Young-diagram inequalities for the SU(4) cross-coupled ladder

For each n ∈ ℤ, the sites aₙ and bₙ have four states (colours), P swaps two sites, and

H = Σₙ [4 [P(aₙ, aₙ₊₁) + P(bₙ, bₙ₊₁)] + 8 P(aₙ, bₙ) + P(aₙ, bₙ₊₁) + P(bₙ, aₙ₊₁)].

Bound the ground-state energy per cell, e, in exact rationals.

Bounds are rounded outwards (lower ones down, upper ones up). The gap and percentages come from the printed bounds.

Averaged over n, let x = ⟨P(aₙ, aₙ₊₁) + P(bₙ, bₙ₊₁)⟩/2, y = ⟨P(aₙ, bₙ)⟩ and z = ⟨P(aₙ, bₙ₊₁) + P(bₙ, aₙ₊₁)⟩/2, so that e = 8x + 8y + 2z. A block here is two groups of sites, with one coupling inside each and one between them. The sum P(A) of all swaps in a group equals Σ(column − row) over the boxes of its Young diagram, which has at most four rows and is written by row lengths. The swaps across are P(A; B) = P(A ∪ B) − P(A) − P(B), and α⊗β → γ gives the diagrams of A, B and A ∪ B. A block's lowest level, averaged over its images under the lattice's symmetries, is a linear inequality on the means, and a linear program combines these.

Single bonds give x ≥ −1, y ≥ −1 and z ≥ −1, so e ≥ −8 − 8 − 2 = −18. Such blocks of three or four gain nothing in x, y and z alone.

Blocks of up to five sites:
- 2P(b₁, a₂; a₁) − P(b₁, a₂) is least for [11]⊗[1] → [111], at 2(−3 + 1) − (−1) = −3, tied with [2]⊗[1] → [21], so 2x + 2y − z ≥ −3.
- P(a₁, b₁, b₂, a₃; a₂) is least for [211]⊗[1] → [2111], at −5 + 2 = −3, so 2x + y + z ≥ −3 (the last optimum had −4).
Then e = (2x + 2y − z) + 3(2x + y + z) + 3y ≥ −3 − 9 − 3 = −15. An optimal point is x = −3/4, y = −1, z = −1/2.

Blocks of six sites:
- P(a₁, b₁, a₃, b₃; a₂, b₂) is least for [211]⊗[2] → [2211], at −5 + 2 − 1 = −4, tied with [22]⊗[11] → [2211], [22]⊗[2] → [222] and [31]⊗[11] → [3111], so x + z ≥ −1 (was −5/4).
Then e = 2(2x + 2y − z) + 4(x + z) + 4y ≥ −6 − 4 − 4 = −14. An optimal point is x = −2/3, y = −1, z = −1/3.

Bring in the uncoupled p = ⟨P(aₙ, aₙ₊₂) + P(bₙ, bₙ₊₂)⟩/2, which must cancel in the end:
- P(b₁, a₂, b₂, a₃; a₁, b₃) is least for [211]⊗[2] → [2211], at −5 + 2 − 1 = −4, tied with [22]⊗[11] → [2211], [22]⊗[2] → [222] and [31]⊗[11] → [3111], so x + y + z + p ≥ −2.
- 3P(a₁, b₂, a₃; a₂) − P(a₁, b₂, a₃) is least for [111]⊗[1] → [1111], at 3(−6 + 3) − (−3) = −6, tied with [21]⊗[1] → [211] and [3]⊗[1] → [31], so 6x + 3y − 2z − p ≥ −6.
Then e = (3/4)(x + y + z + p) + (3/4)(6x + 3y − 2z − p) + (11/4)(x + z) + 5y ≥ −3/2 − 9/2 − 11/4 − 5 = −55/4 = −13.75. An optimal point is x = −5/8, y = −1, z = −3/8, p = 0.

All two-group blocks of up to six among seven consecutive sites (ordered a₁, b₁, a₂, …), with 7 unknowns, stay at −55/4. The uncoupled p was picked with hindsight, by trying subsets of the means in this program's certificate.

From above, take products of antisymmetrized blocks. A swap is −1 inside one, and between blocks its mean is the chance of equal colours. Periods of 1, 2, 3 and 4 cells were searched.
- Single sites, repeated every two cells: give colour 1 to a₁, colour 2 to b₁, colour 3 to a₂ and colour 4 to b₂. Then x = 0, y = 0 and z = 0, so e ≤ 0.
- Pairs, repeated every two cells: antisymmetrize a₁b₁ in colours {1, 2} and a₂b₂ in colours {3, 4}. Then x = 0, y = −1 and z = 0, so e ≤ −8.
- Up to four sites, repeated every two cells: antisymmetrize a₁b₁a₂b₂ in a singlet. Then x = (−2×1 + 2×1/4)/4 = −3/8, y = −1 and z = (−2×1 + 2×1/4)/4 = −3/8, so e ≤ −47/4 = −11.75.

Numerically, weighted clusters of 8 sites certify e ≥ −13.086 (4 s), and a matrix-product state of bond dimension 32 certifies e ≤ −12.238 (7 s). The gap between the rational bounds −55/4 and −47/4 is 2.00, about 12% of the best upper bound's depth below the infinite-temperature energy of 4.5.

The matrix-product state has x = −0.457, y = −0.983, z = −0.358 and p = 0.340 (uncertified).

With coupling J on the z bonds, e = 8x + 8y + 2Jz. Keep to coupled pairs. Other blocks then matter too:
- 2P(a₁, a₂; b₁) − P(a₁, a₂) is least for [11]⊗[1] → [111], at 2(−3 + 1) − (−1) = −3, tied with [2]⊗[1] → [21], so −x + 2y + 2z ≥ −3.

J | optimal x, y, z | e ≥
0 to 4 | −2/3, −1, −1/3 | −40/3 − (2/3)J
4 to 10 | −1/3, −1, −2/3 | −32/3 − (4/3)J
10 to 32 | 0, −1/2, −1 | −4 − 2J